Choosing moments to bound the energy of benzimidazole in the Hubbard model

The molecule is C₇H₆N₂, with the SMILES c1ccc2[nH]cnc2c1. Its nine heavy atoms, numbered in that order, have one π orbital each, and the 10 bonds are 1–2–…–9, 1–9 and 4–8. The Hamiltonian is H = −t Σ hᵢⱼ + Σ εᵢnᵢ + U Σ nᵢ↑nᵢ↓, where hᵢⱼ = Σσ (c†ᵢσ cⱼσ + h.c.) hops along a bond. Here t = 1 and U = 1.5, so energies are in units of t. The site energy εᵢ is −2.25 on nitrogen 5, −0.5 on nitrogen 7, and 0 elsewhere.

E₀ is the lowest energy of this finite lattice model with 10 π electrons. Which of 12 families of constraints raise a lower bound on it most cheaply?

Bounds are rounded outwards (lower ones down, upper ones up), and in the table of candidates, shares between 1.5% and 2% are rounded down. Unless stated otherwise, gaps and percentages come from the printed numbers.

The Hückel levels are −3.1136, −1.9479, −1.5082, −0.8785, −0.7139, 0.8051, 1.1341, 1.3471 and 2.1258, so 10 free electrons close a shell below a gap of 1.5190, at a total of −16.32. With the interaction, the best determinant found gives E₀ ≤ −11.95985, and a Lanczos vector of spin 0 over 15,876 determinants gives E₀ ≤ −12.25154. Their difference, 0.29169, serves as the correlation energy.

A ground state makes the matrix ⟨A†B⟩ positive semidefinite for A, B in any list of operators, and has ⟨A†(Σnᵢ − 10)⟩ = 0, so the least ⟨H⟩ under these conditions is a lower bound. The first list has 1, cᵢσ, nᵢ, nᵢ↑nᵢ↓, cᵢ↑cᵢ↓, the spins Sᵢ and their adjoints. Averaging over spin rotations leaves 270 unknown moments, and the bound is −14.78146. No state has the optimal moments found. They make atom 4 empty, single and double with probabilities p₀ = 0.000, p₁ = 1.000 and p₂ = 0.000, for which Cauchy–Schwarz limits √(⟨h₃₄⟩² + ⟨h₄₅⟩² + ⟨h₄₈⟩²) to √(8p₁)(√p₀ + √p₂) = 0.00, yet they have √(1.215² + 0.746² + 1.143²) = 1.83.

At atom 4 the equations of motion are
  [c₄↑, H] = −c₃↑ − c₅↑ − c₈↑ + 1.5n₄↓c₄↑,
  [n₄↓c₄↑, H] = 1.5n₄↓c₄↑ − (n₄↓c₃↑ − S⁻₄c₃↓ + c†₃↓c₄↑c₄↓) − (n₄↓c₅↑ − S⁻₄c₅↓ + c†₅↓c₄↑c₄↓) − (n₄↓c₈↑ − S⁻₄c₈↓ + c†₈↓c₄↑c₄↓).
They suggest some of these 12 candidates, each taken together with adjoints, spin-rotated images and i ↔ j:
- Hubbard operators: nᵢ↓cᵢ↑ on the 9 atoms
- hops: Σσ c†ᵢσ cⱼσ on the 10 bonds
- singlet pairs: cᵢ↑cⱼ↓ − cᵢ↓cⱼ↑ on the 10 bonds
- spin-dressed electrons: Sᶻᵢcⱼ↑ + S⁻ᵢcⱼ↓ on the 10 bonds
- charge-dressed electrons: nᵢcⱼ↑ on the 10 bonds
- pair-dressed holes: c†ⱼ↓cᵢ↑cᵢ↓ on the 10 bonds
- electron triples: cᵢ↑cᵢ↓cⱼ↑ on the 10 bonds
- spin twists: Sᵢ×Sⱼ on the 10 bonds
- distant spin dressings: Sᶻᵢcₖ↑ + S⁻ᵢcₖ↓ on the 13 pairs i, k two bonds apart
- distant pairs: cᵢσ cₖσ′ on the 13 pairs i, k two bonds apart
- two-site density matrices: ρ ⪰ 0 on the 10 bonds
- three-site density matrices: ρ ⪰ 0 on the 13 connected triples

Each round tries every candidate left. The table gives the share of the remaining gap that it closes, and in brackets the moments that it adds. Of those that close at least 2% and a third of the round's largest share, the best per added moment is kept. A row ends when its family is kept. We stop after six rounds. Figures for sets whose bounds aren't printed use unrounded values.

candidate | round 1 | round 2 | round 3 | round 4 | round 5 | round 6
Hubbard operators | 94% (108) | 91% (78)
hops | 37% (250) | 23% (230) | 0% (230) | 0.1% (230) | 1% (199) | 15% (147)
singlet pairs | 38% (135) | 22% (115) | 0.1% (115) | 0.2% (115) | 0.4% (115) | 15% (76)
spin-dressed electrons | 0% (337) | 47% (307) | 56% (447)
charge-dressed electrons | 53% (337) | 34% (307) | 27% (447) | 17% (716) | 14% (1006) | 24% (876)
pair-dressed holes | 47% (314) | 26% (294) | 12% (434) | 12% (703) | 15% (995) | 32% (852)
electron triples | 0% (239) | 6% (219) | 0% (219) | 0% (206) | 0% (206) | 0.5% (128)
spin twists | 0% (45) | 15% (45) | 0% (45) | 1% (45) | 0.5% (45) | 0.4% (32)
distant spin dressings | 0% (506) | 14% (506) | 23% (625) | 40% (977)
distant pairs | 1.5% (273) | 7% (273) | 0% (247) | 0.2% (247) | 0% (220) | 0% (207)
two-site density matrices | 32% (30)
three-site density matrices | 71% (953) | 58% (923) | 18% (884) | 13% (741) | 11% (689)

round | added | moments | largest block | seconds for the kept set | E₀ ≥ | gap/correlation energy
1 | two-site density matrices | 300 | 18 | 0.4 | −13.98147 | 593%
2 | Hubbard operators | 378 | 18 | 0.4 | −12.41055 | 55%
3 | spin-dressed electrons | 825 | 38 | 1.1 | −12.32149 | 24%
4 | distant spin dressings | 1802 | 64 | 5.8 | −12.29384 | 15%
5 | three-site density matrices | 2491 | 64 | 15 | −12.28899 | 13%
6 | singlet pairs | 2567 | 64 | 16 | −12.28337 | 11%

The spin-dressed electrons work together with the two-site density matrices: they raise the bound by under 0.001 in round 1, but by 0.807 in round 2. Once the Hubbard operators are in, the gain from three-site density matrices falls from 1.005 to 0.028. Leaving one family out of the final set multiplies its gap by 1.00 (two-site density matrices), 4.0 (Hubbard operators), 2.4 (spin-dressed electrons), 1.78 (distant spin dressings), 1.32 (three-site density matrices) and 1.18 (singlet pairs).

Here are some uncertified moments of the optima found, beside the trial state's. Some spin correlations are left out.

moment | round 1 | round 2 | round 6 | trial state
⟨n₁⟩ | 1.001 | 1.024 | 1.026 | 1.026
⟨n₂⟩ | 1.013 | 1.020 | 1.021 | 1.021
⟨n₃⟩ | 1.003 | 1.031 | 1.031 | 1.030
⟨n₄⟩ | 1.036 | 1.003 | 1.001 | 1.000
⟨n₅⟩ | 1.716 | 1.704 | 1.702 | 1.703
⟨n₆⟩ | 0.969 | 0.941 | 0.933 | 0.930
⟨n₇⟩ | 1.198 | 1.223 | 1.233 | 1.235
⟨n₁↑n₁↓⟩ | 0.069 | 0.190 | 0.206 | 0.213
⟨n₂↑n₂↓⟩ | 0.074 | 0.185 | 0.203 | 0.210
⟨n₃↑n₃↓⟩ | 0.068 | 0.188 | 0.208 | 0.214
⟨n₄↑n₄↓⟩ | 0.078 | 0.185 | 0.206 | 0.210
⟨n₅↑n₅↓⟩ | 0.717 | 0.715 | 0.716 | 0.718
⟨n₆↑n₆↓⟩ | 0.099 | 0.144 | 0.160 | 0.163
⟨n₇↑n₇↓⟩ | 0.250 | 0.312 | 0.332 | 0.336
⟨h₁₂⟩ | 1.341 | 1.219 | 1.211 | 1.217
⟨h₁₉⟩ | 1.342 | 1.344 | 1.364 | 1.373
⟨h₂₃⟩ | 1.330 | 1.325 | 1.350 | 1.360
⟨h₃₄⟩ | 1.239 | 1.164 | 1.167 | 1.167
⟨h₄₅⟩ | 0.760 | 0.794 | 0.798 | 0.795
⟨h₄₈⟩ | 1.076 | 1.085 | 1.109 | 1.119
⟨h₅₆⟩ | 0.956 | 0.926 | 0.928 | 0.929
⟨S₁·S₂⟩ | – | – | −0.201 | −0.192
⟨S₁·S₉⟩ | – | – | −0.254 | −0.247
⟨S₂·S₃⟩ | – | – | −0.249 | −0.242
⟨S₃·S₄⟩ | – | – | −0.180 | −0.173
⟨S₄·S₅⟩ | – | – | −0.066 | −0.066
⟨S₄·S₈⟩ | – | – | −0.154 | −0.155

With the multipliers checked in interval arithmetic, the families kept give −12.28337 ≤ E₀ ≤ −12.25154.